# A lower bound that keeps the on-site repulsion, by freezing one spin at a time: the π electrons of the pentadienyl radical

The pentadienyl radical (C₅H₇, SMILES C=C[CH]C=C, with its heavy atoms numbered from the left). Bond lengths in Å: C1–C2, C4–C5 1.35. We keep 5 electrons in 5 atom-centred combinations of ROHF/6-31G orbitals of the doublet, and freeze the other 32. They are 1 = p(C1), 2 = p(C2), 3 = p(C3), 4 = p(C4), 5 = p(C5). Only the Coulomb integrals (pp|qq) are kept, and the mean field of the others is included in h.

H = Σ h_pq E_pq + ½ Σ (pq|rs) (E_pq E_rs − δ_qr E_ps), where E_pq = a†_p↑ a_q↑ + a†_p↓ a_q↓. It is defined by these rounded integrals, in units of 10 millihartree, with h_pq = h_qp and (pq|rs) = (qp|rs) = (rs|pq). Any others are zero.
h11 = −114, h22 = −135, h33 = −140, h44 = −135, h55 = −114, h12 = −15, h13 = 2, h15 = −1, h23 = −14, h24 = 1, h34 = −14, h35 = 2, h45 = −15
(11|11) = 59, (11|22) = 33, (11|33) = 20, (11|44) = 14, (11|55) = 11, (22|22) = 63, (22|33) = 32, (22|44) = 20, (22|55) = 14, (33|33) = 61, (33|44) = 32, (33|55) = 20, (44|44) = 63, (44|55) = 33, (55|55) = 59

Proved bounds are rounded outwards, gaps and percentages come from the printed bounds, and a number after “at most” is rounded up. Means, estimates and other approximate numbers below are rounded one at a time, so a list of them can miss its exact total in the last digit, and one that shows as zero may just be small.

The aim is to bound the lowest energy E of 5 electrons from below, by an argument whose matrices have only one row for each orbital. Write n1 = E_11, T12 = E_12 + E_21 and so on, and |A|² = A†A.

## A trial state

For an upper bound use a Gutzwiller state ψ. Start from the determinant with these molecular orbitals, given as unnormalized combinations of orbitals 1 to 5:
two electrons in each of (20, 16, 9, 0, −2) and (−2, 0, 9, 16, 20)
one up electron in (−13, 2, 20, 2, −13)
Expand it in occupations of the original orbitals, and multiply each term by g_p for every doubly occupied p, with g = (0.45, 0.9, 0.6, 0.9, 0.45).
Summing exactly over its 100 determinants gives, for the occupations and the main hops,
⟨n1⟩ ≈ 1.01, ⟨n2⟩ ≈ 1.00, ⟨n3⟩ ≈ 0.97, ⟨n4⟩ ≈ 1.00, ⟨n5⟩ ≈ 1.01, ⟨T12⟩ ≈ 1.59, ⟨T23⟩ ≈ 0.90, ⟨T34⟩ ≈ 0.90, ⟨T45⟩ ≈ 1.59
The one-electron part of H has the mean −710.238 and the repulsion 251.037, both rounded up, so E ≤ −459.20.

## Dropping the fluctuations

Measure the charges from round values near their means, δn = n − (1, 1, 1, 1, 1), and let W = ½ Σ (pp|qq) δn_p δn_q, summed over all p and q. Then
H − W = −381.5 − 6.5 n1 − 4.5 n2 − 5.5 n3 − 4.5 n4 − 6.5 n5 − 15 T12 + 2 T13 − T15 − 14 T23 + T24 − 14 T34 + 2 T35 − 15 T45
Call the matrix of this one-electron operator F. Its eigenvalues, rounded down and checked exactly, are −28.35, −20.5, −9.5, 9.5 and 21.33. The Coulomb matrix (pp|qq) is positive definite, so dropping W and filling the lowest levels gives Onsager's bound, E ≥ −381.5 − 2·28.35 − 2·20.5 − 9.5 = −488.7.

That is about 29.50 below the upper bound, and ⟨W⟩ in ψ accounts for 22.75 of it, because hopping keeps the charges fluctuating:
⟨δn1²⟩ ≈ 0.28, ⟨δn2²⟩ ≈ 0.35, ⟨δn3²⟩ ≈ 0.25, ⟨δn4²⟩ ≈ 0.35, ⟨δn5²⟩ ≈ 0.28

## How much on-site repulsion can be kept

The next argument can handle on-site terms ½ u_p δn_p², so take as much of them out of W as leaves the rest a sum of squares. Then Σ u_p c_p² can't exceed Σ (pp|qq) c_p c_q for any charges c that add up to zero. The tightest limits from moving one charge between two orbitals, along with the tightest for each orbital, are
u1 + u2 ≤ 56, u2 + u3 ≤ 60, u3 + u4 ≤ 60, u4 + u5 ≤ 56
W is smallest on a pattern of charges near c = (1, −2, 2, −2, 1), which gives the limit u1 + 4 u2 + 4 u3 + 4 u4 + u5 ≤ 320.
Each unit of u_p gains about ½ ⟨δn_p²⟩, and the estimates here use unrounded values. Equal values can go up to about 22.8, for an estimated gain of 17.0. By this estimate, it is better to spend where the fluctuation is largest for its coefficient in these limits. Within the limits from every possible c, we maximize a weighted sum of the √(u_p + ū), where ū is the limit for equal values. We try weighting by the fluctuations, and then by how fast each u_p raises the next argument's bound, and keep the u with the higher bound. Tuning numerically gives
u = (32, 19, 25, 19, 32), with an estimated gain of 18.5.
The δn add up to zero, so eliminate δn5 from W′ = W − ½ Σ u_p δn_p² and complete the square in each of the others in turn. The weights are about 16, 2.4, 1.5 and 0.37, all positive, so W′ ≥ 0, and dropping it leaves a Hubbard model.

## Freezing one spin at a time

Let z_p = n_p − 1 and s_pσ = 2 a†_pσ a_pσ − 1, which is ±1. Then ½ u_p z_p² = Δ_p (1 + s_p↑ s_p↓), with Δ = u/4. Following Langer and Mattis, give half of this interaction to each spin. The up electrons then move in a potential ±Δ_p that the down electrons set:
K↑ = Σ M_pq (a†_p↑ a_q↑ − ½ δ_pq), with M_pq = f_pq + δ_pq Δ_p s_p↓,
and likewise for K↓. Off the diagonal, f = F. On it, f_pp = F_pp − u_p z̄_p − μ − v_p, where z̄ = z − δn is roughly the mean of z, and μ is a chemical potential, which is tuned, and usually puts zero between the filled and empty eigenvalues of f, or near a half-filled one. The terms v_p z_p are held back to cancel ones that the squares will produce, so v is adjusted to match those, both before and after the squares are rounded. Take
Δ = (8, 4.75, 6.25, 4.75, 8)
z̄ = (0, 0, 0, 0, 0)
μ = −9
v = (0.1, 0.1, −0.3, 0, 0)
Then f has the diagonal (2.4, 4.4, 3.8, 4.5, 2.5). The constant gains tr F + Σ Δ + ½ Σ u z̄² + μ Σ z, and becomes −381.5 − 27.5 + 31.75 = −377.25. So
H ≥ K↑ + K↓ − 377.25 + 0.1 z1 + 0.1 z2 − 0.3 z3

For two vectors χ and φ, let C = Σ χ_p a_p↑ and B = Σ (Mφ)_p a_p↑. The s_p↓ commute with every a_q↑, so B†B + BB† is just |Mφ|², and the terms with six fermion operators cancel between these two squares:
|wC + B|² + |wC† − B†|² = w² |χ|² + |Mφ|² + w ([C†, B] + [B†, C])
If the χ and φ run over dual bases, the commutators add up to 4K↑. Since s² = 1, |Mφ|² = φ·Qφ + 2 Σ Δ_p φ_p (fφ)_p s_p↓, where Q = f² + Δ². So, dividing by 4w and adding the two spins,
K↑ + K↓ ≥ −Σ (w |χ|² + φ·Qφ/w)/2 − Σ r_p z_p, with r_p = Δ_p Σ φ_p (fφ)_p/w,
where the unlabelled sums run over the basis, and each member has its own w > 0. Call the first sum the cost. The lower triangle of Q, rounded, is
1: 300
2: −130, 464
3: 220, −159, 454
4: −28, 205, −160, 465
5: −1, −28, 221, −133, 300

## Choosing the basis

The simplest choice makes χ = φ each orbital in turn, with w = √Q_pp. The cost is then about 17.3 + 21.5 + 21.3 + 21.6 + 17.3 = 99.0, which would give about −476.3 if the terms in z still cancelled. That wastes the off-diagonal part of Q. Replacing the basis vector φ⁽ᵏ⁾ by φ⁽ᵏ⁾ − x φ⁽ʲ⁾, and χ⁽ʲ⁾ by χ⁽ʲ⁾ + x χ⁽ᵏ⁾, keeps the bases dual. To second order it is best at x = Q_jk/(w_j (w_j + w_k)), where it gains Q_jk²/(2 w_j w_k (w_j + w_k)). These are the pairs with a Q_jk that is not rounded to zero, or the twelve largest if there are more, worked out from the unrounded Q.

| j, k | x | estimated gain |
| --- | --- | --- |
| 1, 2 | −0.19 | 0.58 |
| 1, 3 | 0.33 | 1.71 |
| 1, 4 | −0.04 | 0.03 |
| 1, 5 | 0.00 | 0.00 |
| 2, 3 | −0.17 | 0.64 |
| 2, 4 | 0.22 | 1.05 |
| 2, 5 | −0.03 | 0.03 |
| 3, 4 | −0.18 | 0.65 |
| 3, 5 | 0.27 | 1.71 |
| 4, 5 | −0.16 | 0.61 |

No basis can bring the cost below the trace of √Q, which is about 91.4. That is reached when Σ w χχᵀ = √Q, so take the χ from completing squares in √Q, which to first order gives the x above. We choose the basis before the last adjustment of v, and so with a Q slightly different from the one shown. The dual vectors φ form a triangular matrix. Round it to one decimal, move entries below its diagonal by 0.1 where that lowers the cost, and drop those that gain almost nothing. The χ are then the exact duals of the φ, and are shown rounded. Each w is near √(φ·Qφ/|χ|²), and each cost (w |χ|² + φ·Qφ/w)/2 is rounded up.

| φ | χ | φ·Qφ | w | cost |
| --- | --- | --- | --- | --- |
| (1, 0, 0, 0, 0) | (1, −0.2, 0.42, −0.02, −0.05) | 300 | 16 | 19.13 |
| (0.2, 1, 0, 0, 0) | (0, 1, −0.1, 0.22, 0.04) | 424 | 20 | 21.2 |
| (−0.4, 0.1, 1, 0, 0) | (0, 0, 1, −0.2, 0.42) | 308.4 | 16 | 19.37 |
| (−0.1, −0.2, 0.2, 1, 0) | (0, 0, 0, 1, −0.1) | 363 | 19 | 19.15 |
| (0.2, −0.1, −0.4, 0.1, 1) | (0, 0, 0, 0, 1) | 161 | 13 | 12.7 |

They give r ≈ (0.02, 0.08, −0.24, 0.04, 0.00). Since |z_p| ≤ 1, what is left of Σ (v_p − r_p) z_p is at least −0.2. Hence
E ≥ −377.25 − 19.13 − 21.2 − 19.37 − 19.15 − 12.7 − 0.2 = −469
which closes 67% of the gap between Onsager's bound and the upper bound.

## Where the slack is

The lower bound is at most 9.80 below the upper bound. Evaluating each nonnegative part in ψ shows where that slack lies.

| part | slack |
| --- | --- |
| W′, the repulsion that was dropped | 4.26 |
| the squares of the first row | 0.25 |
| the squares of the second row | 0.95 |
| the squares of the third row | 2.00 |
| the squares of the fourth row | 0.88 |
| the squares of the fifth row | 1.24 |
| rounding, and the leftover terms in z | 0.23 |
| rounding of the total and of the rows above | −0.01 |

## Result

So −469.00 ≤ E ≤ −459.20 is proved for this Hamiltonian. The window is 9.80 wide (about 98 millihartree). Diagonalizing in floating point gives E ≈ −460.11, which isn't part of the proof.

# The same method for the π electrons of the pentadienyl radical with its C3–C4 bond stretched to 1.65 Å

The pentadienyl radical (C₅H₇, SMILES C=C[CH]C=C, with its heavy atoms numbered from the left), with its C3–C4 bond stretched from 1.40 to 1.65 Å. Bond lengths in Å: C1–C2, C4–C5 1.35; C2–C3 1.40. We keep 5 electrons in 5 atom-centred combinations of ROHF/6-31G orbitals of the doublet, and freeze the other 32. They are 1 = p(C1), 2 = p(C2), 3 = p(C3), 4 = p(C4), 5 = p(C5). Only the Coulomb integrals (pp|qq) are kept, and the mean field of the others is included in h.

H = Σ h_pq E_pq + ½ Σ (pq|rs) (E_pq E_rs − δ_qr E_ps), where E_pq = a†_p↑ a_q↑ + a†_p↓ a_q↓. It is defined by these rounded integrals, in units of 10 millihartree, with h_pq = h_qp and (pq|rs) = (qp|rs) = (rs|pq). Any others are zero.
h11 = −113, h22 = −132, h33 = −136, h44 = −129, h55 = −112, h12 = −15, h13 = 2, h23 = −14, h24 = 1, h34 = −9, h35 = 1, h45 = −14
(11|11) = 59, (11|22) = 33, (11|33) = 20, (11|44) = 13, (11|55) = 10, (22|22) = 63, (22|33) = 32, (22|44) = 19, (22|55) = 13, (33|33) = 59, (33|44) = 29, (33|55) = 19, (44|44) = 62, (44|55) = 33, (55|55) = 60

The aim is to bound the lowest energy E of 5 electrons from below, by an argument whose matrices have only one row for each orbital.

## A trial state

For an upper bound use a Gutzwiller state ψ. Start from the determinant with these molecular orbitals, given as unnormalized combinations of orbitals 1 to 5:
two electrons in each of (20, 17, 14, 0, −2) and (−1, 0, 5, 14, 20)
one up electron in (−16, 1, 20, 1, −6)
Expand it in occupations of the original orbitals, and multiply each term by g_p for every doubly occupied p, with g = (0.45, 0.9, 0.5, 0.9, 0.45).
Summing exactly over its 100 determinants gives, for the occupations and the main hops,
⟨n1⟩ ≈ 1.03, ⟨n2⟩ ≈ 0.98, ⟨n3⟩ ≈ 1.00, ⟨n4⟩ ≈ 0.97, ⟨n5⟩ ≈ 1.03, ⟨T12⟩ ≈ 1.45, ⟨T23⟩ ≈ 1.10, ⟨T34⟩ ≈ 0.43, ⟨T45⟩ ≈ 1.76
The one-electron part of H has the mean −686.87 and the repulsion 240.53, both rounded up, so E ≤ −446.34.

## Dropping the fluctuations

Measure the charges from round values near their means, δn = n − (1, 1, 1, 1, 1), and let W = ½ Σ (pp|qq) δn_p δn_q, summed over all p and q. Then
H − W = −372.5 − 7.5 n1 − 3.5 n2 − 6.5 n3 − 4 n4 − 7 n5 − 15 T12 + 2 T13 − 14 T23 + T24 − 9 T34 + T35 − 14 T45
Its eigenvalues, rounded down and checked exactly, are −25.98, −20.29, −9.17, 8.37 and 18.53. The Coulomb matrix (pp|qq) is positive definite, so dropping W and filling the lowest levels gives Onsager's bound, E ≥ −372.5 − 2·25.98 − 2·20.29 − 9.17 = −474.21.

That is about 27.87 below the upper bound, and ⟨W⟩ in ψ accounts for 20.66 of it, because hopping keeps the charges fluctuating:
⟨δn1²⟩ ≈ 0.25, ⟨δn2²⟩ ≈ 0.35, ⟨δn3²⟩ ≈ 0.20, ⟨δn4²⟩ ≈ 0.31, ⟨δn5²⟩ ≈ 0.29

## How much on-site repulsion can be kept

The next argument can handle on-site terms ½ u_p δn_p², so take as much of them out of W as leaves the rest a sum of squares. Then Σ u_p c_p² can't exceed Σ (pp|qq) c_p c_q for any charges c that add up to zero. The tightest limits from moving one charge between two orbitals, along with the tightest for each orbital, are
u1 + u2 ≤ 56, u2 + u3 ≤ 58, u3 + u4 ≤ 63, u4 + u5 ≤ 56
W is smallest on a pattern of charges near c = (−1, 2, −2, 1, 0), which gives the limit u1 + 4 u2 + 4 u3 + u4 ≤ 235.
Equal values can go up to about 23.2, for an estimated gain of 16.2. Tuning numerically gives
u = (31, 19, 25, 20, 32), with an estimated gain of 17.4.
With these values, the rest of W is smallest on a pattern of charges near c = (−1, 2, −2, 2, −1), which gives the limit u1 + 4 u2 + 4 u3 + 4 u4 + u5 ≤ 327.
The δn add up to zero, so eliminate δn5 from W′ = W − ½ Σ u_p δn_p² and complete the square in each of the others in turn. The weights are about 18, 2.9, 1.6 and 0.59, all positive, so W′ ≥ 0, and dropping it leaves a Hubbard model.

## Freezing one spin at a time

Take
Δ = (7.75, 4.75, 6.25, 5, 8)
z̄ = (0, 0, 0, 0, 0)
μ = −8
v = (−0.6, 0.1, −0.4, 0.4, −0.3)
Then f has the diagonal (1.1, 4.4, 1.9, 3.6, 1.3). The constant gains tr F + Σ Δ + ½ Σ u z̄² + μ Σ z, and becomes −372.5 − 28.5 + 31.75 = −369.25. So
H ≥ K↑ + K↓ − 369.25 − 0.6 z1 + 0.1 z2 − 0.4 z3 + 0.4 z4 − 0.3 z5

The lower triangle of Q, rounded, is
1: 290
2: −111, 464
3: 216, −127, 325
4: −33, 134, −78, 316
5: 2, −28, 129, −78, 263

## Choosing the basis

The simplest choice makes χ = φ each orbital in turn, with w = √Q_pp. The cost is then about 17.0 + 21.5 + 18.0 + 17.8 + 16.2 = 90.5, which would give about −459.8 if the terms in z still cancelled. That wastes the off-diagonal part of Q. These are the pairs with a Q_jk that is not rounded to zero, or the twelve largest if there are more, worked out from the unrounded Q.

| j, k | x | estimated gain |
| --- | --- | --- |
| 1, 2 | −0.17 | 0.43 |
| 1, 3 | 0.36 | 2.17 |
| 1, 4 | −0.06 | 0.05 |
| 1, 5 | 0.00 | 0.00 |
| 2, 3 | −0.15 | 0.53 |
| 2, 4 | 0.16 | 0.60 |
| 2, 5 | −0.03 | 0.03 |
| 3, 4 | −0.12 | 0.26 |
| 3, 5 | 0.21 | 0.84 |
| 4, 5 | −0.13 | 0.31 |

No basis can bring the cost below the trace of √Q, which is about 84.9. That is reached when Σ w χχᵀ = √Q, so take the χ from completing squares in √Q, which to first order gives the x above.

| φ | χ | φ·Qφ | w | cost |
| --- | --- | --- | --- | --- |
| (1, 0, 0, 0, 0) | (1, −0.2, 0.42, −0.06, −0.07) | 290.3 | 15 | 18.87 |
| (0.2, 1, 0, 0, 0) | (0, 1, −0.1, 0.11, −0.04) | 431 | 21 | 21.02 |
| (−0.4, 0.1, 1, 0, 0) | (0, 0, 1, −0.1, 0.31) | 186.4 | 13 | 14.36 |
| (0, −0.1, 0.1, 1, 0) | (0, 0, 0, 1, −0.1) | 284.1 | 17 | 16.95 |
| (0.2, 0, −0.3, 0.1, 1) | (0, 0, 0, 0, 1) | 192 | 14 | 13.86 |

They give r ≈ (−0.58, 0.06, −0.41, 0.37, −0.23). Since |z_p| ≤ 1, what is left of Σ (v_p − r_p) z_p is at least −0.17. Hence
E ≥ −369.25 − 18.87 − 21.02 − 14.36 − 16.95 − 13.86 − 0.17 = −454.48
which closes 71% of the gap between Onsager's bound and the upper bound.

## Where the slack is

The lower bound is at most 8.14 below the upper bound.

| part | slack |
| --- | --- |
| W′, the repulsion that was dropped | 3.27 |
| the squares of the first row | 0.39 |
| the squares of the second row | 0.91 |
| the squares of the third row | 2.05 |
| the squares of the fourth row | 0.82 |
| the squares of the fifth row | 0.49 |
| rounding, and the leftover terms in z | 0.19 |
| rounding of the total and of the rows above | 0.02 |

## Result

So −454.48 ≤ E ≤ −446.34 is proved for this Hamiltonian. The window is 8.14 wide (about 81 millihartree). Diagonalizing in floating point gives E ≈ −446.81, which isn't part of the proof.

# The same method for the π electrons of the pentadienyl radical with its C3–C4 bond stretched to 3.55 Å

The pentadienyl radical (C₅H₇, SMILES C=C[CH]C=C, with its heavy atoms numbered from the left), with its C3–C4 bond stretched from 1.40 to 3.55 Å. Bond lengths in Å: C1–C2, C4–C5 1.35; C2–C3 1.40. We keep 5 electrons in 5 atom-centred combinations of ROHF/6-31G orbitals of the doublet, and freeze the other 32. They are 1 = p(C1), 2 = p(C2), 3 = p(C3), 4 = p(C4), 5 = p(C5). Only the Coulomb integrals (pp|qq) are kept, and the mean field of the others is included in h.

H = Σ h_pq E_pq + ½ Σ (pq|rs) (E_pq E_rs − δ_qr E_ps), where E_pq = a†_p↑ a_q↑ + a†_p↓ a_q↓. It is defined by these rounded integrals, in units of 10 millihartree, with h_pq = h_qp and (pq|rs) = (qp|rs) = (rs|pq). Any others are zero.
h11 = −107, h22 = −122, h33 = −116, h44 = −106, h55 = −100, h12 = −15, h13 = 2, h23 = −14, h45 = −14
(11|11) = 59, (11|22) = 33, (11|33) = 20, (11|44) = 9, (11|55) = 8, (22|22) = 63, (22|33) = 32, (22|44) = 12, (22|55) = 9, (33|33) = 59, (33|44) = 15, (33|55) = 12, (44|44) = 61, (44|55) = 32, (55|55) = 61

The aim is to bound the lowest energy E of 5 electrons from below, by an argument whose matrices have only one row for each orbital.

## A trial state

For an upper bound use a Gutzwiller state ψ. Start from the determinant with these molecular orbitals, given as unnormalized combinations of orbitals 1 to 5:
two electrons in each of (10, 8, 9, 0, 0) and (0, 0, 0, 1, 1)
one up electron in (−9, 0, 10, 0, 0)
Expand it in occupations of the original orbitals, and multiply each term by g_p for every doubly occupied p, with g = (0.4, 1, 0.4, 0.6, 0.6).
Summing exactly over its 36 determinants gives, for the occupations and the main hops,
⟨n1⟩ ≈ 1.02, ⟨n2⟩ ≈ 0.96, ⟨n3⟩ ≈ 1.02, ⟨n4⟩ ≈ 1.00, ⟨n5⟩ ≈ 1.00, ⟨T12⟩ ≈ 1.36, ⟨T23⟩ ≈ 1.18, ⟨T45⟩ ≈ 1.76
The one-electron part of H has the mean −612.203 and the repulsion 199.981, both rounded up, so E ≤ −412.22.

## Dropping the fluctuations

Measure the charges from round values near their means, δn = n − (1, 1, 1, 1, 1), and let W = ½ Σ (pp|qq) δn_p δn_q, summed over all p and q. Then
H − W = −333.5 − 7.5 n1 − 4.5 n2 − 7.5 n3 − 7.5 n4 − 8.5 n5 − 15 T12 + 2 T13 − 14 T23 − 14 T45
Its eigenvalues, rounded down and checked exactly, are −25.53, −22.01, −9.5, 6 and 15.52. The Coulomb matrix (pp|qq) is positive definite, so dropping W and filling the lowest levels gives Onsager's bound, E ≥ −333.5 − 2·25.53 − 2·22.01 − 9.5 = −438.08.

That is about 25.86 below the upper bound, and ⟨W⟩ in ψ accounts for 18.56 of it, because hopping keeps the charges fluctuating:
⟨δn1²⟩ ≈ 0.22, ⟨δn2²⟩ ≈ 0.34, ⟨δn3²⟩ ≈ 0.18, ⟨δn4²⟩ ≈ 0.26, ⟨δn5²⟩ ≈ 0.26

## How much on-site repulsion can be kept

The next argument can handle on-site terms ½ u_p δn_p², so take as much of them out of W as leaves the rest a sum of squares. Then Σ u_p c_p² can't exceed Σ (pp|qq) c_p c_q for any charges c that add up to zero. The tightest limits from moving one charge between two orbitals, along with the tightest for each orbital, are
u1 + u2 ≤ 56, u1 + u3 ≤ 78, u2 + u3 ≤ 58, u4 + u5 ≤ 58
W is smallest on a pattern of charges near c = (−1, 2, −1, 0, 0), which gives the limit u1 + 4 u2 + u3 ≤ 150.
Equal values can go up to about 24.4, for an estimated gain of 15.5. Tuning numerically gives
u = (35, 16, 34, 29, 27), with an estimated gain of 17.1.
With these values, the rest of W is smallest on a pattern of charges near c = (−2, 3, −2, 1, 0), which gives the limit 4 u1 + 9 u2 + 4 u3 + u4 ≤ 456.
The δn add up to zero, so eliminate δn5 from W′ = W − ½ Σ u_p δn_p² and complete the square in each of the others in turn. The weights are about 21, 1.7, 0.79 and 0.44, all positive, so W′ ≥ 0, and dropping it leaves a Hubbard model.

## Freezing one spin at a time

Take
Δ = (8.75, 4, 8.5, 7.25, 6.75)
z̄ = (0, 0, 0, 0, 0)
μ = −9
v = (−0.3, 0, −0.3, 0.5, 0.1)
Then f has the diagonal (1.8, 4.5, 1.8, 1, 0.4). The constant gains tr F + Σ Δ + ½ Σ u z̄² + μ Σ z, and becomes −333.5 − 35.5 + 35.25 = −333.75. So
H ≥ K↑ + K↓ − 333.75 − 0.3 z1 − 0.3 z3 + 0.5 z4 + 0.1 z5

The lower triangle of Q, rounded, is
1: 309
2: −123, 457
3: 217, −118, 275
4: 0, 0, 0, 250
5: 0, 0, 0, −20, 242

## Choosing the basis

The simplest choice makes χ = φ each orbital in turn, with w = √Q_pp. The cost is then about 17.6 + 21.4 + 16.6 + 15.8 + 15.5 = 86.9, which would give about −420.7 if the terms in z still cancelled. That wastes the off-diagonal part of Q. These are the pairs with a Q_jk that is not rounded to zero, or the twelve largest if there are more, worked out from the unrounded Q.

| j, k | x | estimated gain |
| --- | --- | --- |
| 1, 2 | −0.18 | 0.51 |
| 1, 3 | 0.36 | 2.37 |
| 2, 3 | −0.15 | 0.52 |
| 4, 5 | −0.04 | 0.02 |

No basis can bring the cost below the trace of √Q, which is about 83.2. That is reached when Σ w χχᵀ = √Q, so take the χ from completing squares in √Q, which to first order gives the x above.

| φ | χ | φ·Qφ | w | cost |
| --- | --- | --- | --- | --- |
| (1, 0, 0, 0, 0) | (1, −0.2, 0.42, 0, 0) | 309 | 16 | 19.39 |
| (0.2, 1, 0, 0, 0) | (0, 1, −0.1, 0, 0) | 420.6 | 20 | 20.62 |
| (−0.4, 0.1, 1, 0, 0) | (0, 0, 1, 0, 0) | 142 | 12 | 11.92 |
| (0, 0, 0, 1, 0) | (0, 0, 0, 1, 0) | 249.6 | 16 | 15.8 |
| (0, 0, 0, 0, 1) | (0, 0, 0, 0, 1) | 241.7 | 16 | 15.56 |

They give r ≈ (−0.232, 0.048, −0.283, 0.453, 0.169). Since |z_p| ≤ 1, what is left of Σ (v_p − r_p) z_p is at least −0.25. Hence
E ≥ −333.75 − 19.39 − 20.62 − 11.92 − 15.8 − 15.56 − 0.25 = −417.29
which closes 80% of the gap between Onsager's bound and the upper bound.

## Where the slack is

The lower bound is at most 5.07 below the upper bound.

| part | slack |
| --- | --- |
| W′, the repulsion that was dropped | 1.48 |
| the squares of the first row | 0.53 |
| the squares of the second row | 1.19 |
| the squares of the third row | 1.53 |
| the squares of the fourth row | 0.03 |
| the squares of the fifth row | 0.02 |
| rounding, and the leftover terms in z | 0.28 |
| rounding of the total and of the rows above | 0.01 |

## Result

So −417.29 ≤ E ≤ −412.22 is proved for this Hamiltonian. The window is 5.07 wide (about 51 millihartree). Diagonalizing in floating point gives E ≈ −412.27, which isn't part of the proof.